Bounds on ground-state correlations in the Hubbard model on the trimerized chain at n = 1/3

Spin-½ electrons move on an infinite one-dimensional lattice with sites A, B and C in each cell. Each cell's bonds, with the far end's cell offset in brackets, are of two types:
  α (in trimers): A–B, B–C, with t = 1
  β (between trimers): C–A(1), with t = 0.5
Each site has two bonds.

  H = −Σ_bonds t T_ij + Σ_sites U d_i,

with T_ij = Σ_σ (c†_iσ c_jσ + h.c.), n_i = n_i↑ + n_i↓ and d_i = n_i↑ n_i↓. Here U = 2. There are n = 1/3 electrons per site, or 1 per cell, and e is the ground-state energy per site. What can be proved about ⟨d(B0)⟩ and ⟨S(C0)·S(A1)⟩, with S_i the spin at i, and about other local means, in any ground state averaged over the translations and point symmetries of H? Sites are named by position, so B1 is site B of cell 1.

Bounds and proved ranges are rounded outwards (lower ends down, upper ends up). Percentages and ratios come from the printed numbers.

Averaging also over spin rotations changes none of the means bounded here. The state's expectation values (moments) have the given density, and obey four more kinds of constraint. Minimizing and maximizing a mean over all symmetric moments that do so is a semidefinite program, whose dual certifies the range.

Positivity: ⟨O†O⟩ ≥ 0 for every O on one bond, and for all linear combinations of the following. Operators are taken from windows: those of radius 0 to 4, counted in bonds, around the sites C0 A1 hold 2, 4, 6, 8 and 10 sites. The largest supplies c_i; b_i. That of radius 1 supplies S_i; {n_i, n_i²}; c_i c_i; c†_i c_j; c_i c_j; ñ_i c_j; S_i c_j; c†_i c_j c_j; S_i S_j; c†_i c_j c_k; S_i c_l; ñ_i c_l; S_i b_j. Here a pair i, j is a bond; a triple i, j, k is any three connected sites; l is two bonds from i; ñ_i = n_i − 1; b_iσ = (2n_i,−σ − 1)c_iσ. Adjoints and all spin components are included. Positivity is also imposed for all O on the sites A0 B0 C0 and B0 C0 A1. These involve 566 moments and give e ≥ −0.5238.

Energy: a ground state lies below every trial state. Uncorrelated sites, filled at random so as to minimize just the on-site terms, have energy 0. A Hartree–Fock state in a doubled cell (local spins up to 0.21, hardly any net spin) gives e ≤ −0.5009. Matrix-product states of bond dimension 16, 40 and 100 give e ≤ −0.5100, −0.5102 and −0.5103. So the moments' energy is held below −0.5103.

Stationarity: ⟨[H, O]⟩ = 0 for every number-conserving O. A search among O of low degree gave 35 independent equations with no new moments, raising the bound to −0.5230. Of four simple examples, the three most violated without stationarity follow. We write P_ij = c†_i↑ c†_i↓ c_j↓ c_j↑ + h.c., X_ij = Σ_σ (c†_iσ c_jσ + h.c.) n_i,−σ, Y_ij = Σ_σ (c†_iσ c_jσ + h.c.)(n_i,−σ − n_j,−σ)², S_ij = ½ c†_i σ c_j + h.c. (σ being the Pauli matrices) and R_kij = c†_k↑ c†_k↓ (c_i↓ c_j↑ + c_j↓ c_i↑) + h.c.
O = Σ_σ n_i,−σ c†_iσ c_jσ − h.c., with i = B1, j = A1, gives after merging equivalent terms
  4⟨d(B1)⟩ − ⟨n(A1) n(B1)⟩ + 4⟨S(A1)·S(B1)⟩ + 2⟨P(A1,B1)⟩ − ⟨X(A1,B1)⟩ + ⟨X(B1,A1)⟩ + ⟨Y(A1,B1)⟩ + 0.5⟨X(B1,C0)⟩ − 0.5⟨n(B1) T(A1,C1)⟩ + 2⟨S(B1)·S(A1,C1)⟩ + ⟨R(B1,A1,C1)⟩ = 0.
From the best trial state's unrounded means these terms are about 0.036, −0.033, −0.087, 0.027, −0.037, 0.045, 0.082, 0.028, −0.024, −0.082 and 0.045, which cancel to three decimals. Without stationarity, the moments found at the lowest and highest ⟨d(B0)⟩ make it −0.05 and 0.20.
O = Σ_σ c†_iσ c_jσ − h.c., with i = B1, j = A1, gives after merging equivalent terms
  −2⟨n(A1)⟩ + 2⟨n(B1)⟩ − 2⟨X(A1,B1)⟩ + 2⟨X(B1,A1)⟩ − ⟨T(A1,C1)⟩ + 0.5⟨T(C0,B1)⟩ = 0.
From the best trial state's unrounded means these terms are about −0.57, 0.86, −0.07, 0.09, −0.52 and 0.21, which cancel to two decimals. Without stationarity, the moments found at the lowest and highest ⟨d(B0)⟩ make it −0.10 and 0.19.
O = Σ_σ n_i,−σ c†_iσ c_jσ − h.c., with i = A1, j = C0, gives after merging equivalent terms
  2⟨d(C0)⟩ + ⟨X(A1,B0)⟩ − 0.5⟨n(C0) n(A1)⟩ + 2⟨S(C0)·S(A1)⟩ + ⟨P(C0,A1)⟩ + ⟨Y(C0,A1)⟩ − 0.5⟨n(A1) T(C0,B1)⟩ + 2⟨S(A1)·S(C0,B1)⟩ + ⟨R(A1,C0,B1)⟩ = 0.
From the best trial state's unrounded means these terms are about 0.01, 0.05, −0.03, −0.06, 0.01, 0.09, −0.03, −0.10 and 0.06, which cancel to two decimals.

Stability: the state is a ground state of H − μN for some chemical potential μ, so ⟨O†[H − μN, O]⟩ ≥ 0. This is imposed for linear combinations of one-site operators from the window of radius 1. Since μ is unknown, they have to conserve N. For Hermitian O it is the sum rule ⟨[O, [H, O]]⟩ ≥ 0:
  O = d(B0) gives 2⟨X(B0,A0)⟩ ≥ 0;
  O = n(B0) gives 2⟨T(A0,B0)⟩ ≥ 0.

The table has the proved ranges as constraints are added, and then as some are weakened again.
constraints | ⟨d(B0)⟩ | ⟨S(C0)·S(A1)⟩ | seconds
single bonds and energy | 0.0000 to 0.0550 | −0.158 to 0.039 | 0.1
positivity and energy | 0.0000 to 0.0315 | −0.081 to 0.014 | 3
+ stationarity | 0.0000 to 0.0190 | −0.056 to 0.010 | 4
+ stability | 0.0000 to 0.0190 | −0.056 to 0.010 | 4
all four, with the mean-field ceiling −0.5009 | 0.0000 to 0.0252 | −0.064 to 0.017 | 4
no energy ceiling | 0.0000 to 0.2355 | −0.265 to 0.105 | 3
no energy ceiling and no stability | 0.0000 to 0.2581 | −0.268 to 0.105 | 3
For ⟨d(B0)⟩, stationarity narrows the range by 40%. With no ceiling it is 12 times as wide, and there stability cuts 8.8% of the range. For ⟨S(C0)·S(A1)⟩, stationarity narrows the range by 31%. With no ceiling it is 5.6 times as wide.

With all constraints, the proved ranges are these, beside uncertified values.
mean | bonds apart | proved range | best trial state | mean field
⟨n(C0)⟩ | 0 | 0.269 to 0.301 | 0.285 | 0.274
⟨n(B0)⟩ | 0 | 0.398 to 0.461 | 0.431 | 0.451
⟨d(B0)⟩ | 0 | 0.0000 to 0.0190 | 0.0090 | 0.0083
⟨d(C0)⟩ | 0 | 0.0002 to 0.0102 | 0.0058 | 0.0082
⟨T(C0,A1)⟩ | 1 | 0.312 to 0.542 | 0.429 | 0.348
⟨T(B0,C0)⟩ | 1 | 0.651 to 0.692 | 0.679 | 0.689
⟨T(B0,A1)⟩ | 2 | 0.284 to 0.555 | 0.425 | 0.328
⟨S(C0)·S(A1)⟩ | 1 | −0.056 to 0.010 | −0.029 | −0.022
⟨S(B0)·S(C0)⟩ | 1 | −0.041 to 0.003 | −0.022 | −0.012
⟨S(B0)·S(A1)⟩ | 2 | −0.090 to 0.020 | −0.045 | −0.031
⟨n(B0) n(C0)⟩ | 1 | 0.003 to 0.060 | 0.033 | 0.020
⟨n(C0) n(A1)⟩ | 1 | 0.029 to 0.082 | 0.058 | 0.060
⟨n(B0) n(A1)⟩ | 2 | 0.059 to 0.137 | 0.105 | 0.108
⟨P(B0,C0)⟩ | 1 | −0.003 to 0.026 | 0.013 | 0.014
⟨P(C0,A1)⟩ | 1 | −0.003 to 0.019 | 0.010 | 0.015

The sign of the spin correlation is left open for ⟨S(C0)·S(A1)⟩, ⟨S(B0)·S(C0)⟩ and ⟨S(B0)·S(A1)⟩. The ranges prove, for instance, ⟨n(B0)⟩ > ⟨n(C0)⟩ and ⟨T(B0,C0)⟩ > ⟨T(C0,A1)⟩. They exclude none of the mean-field values. The energy itself is known to 2.5% of the 0.5103 gained over the uncorrelated sites: −0.5230 ≤ e ≤ −0.5103.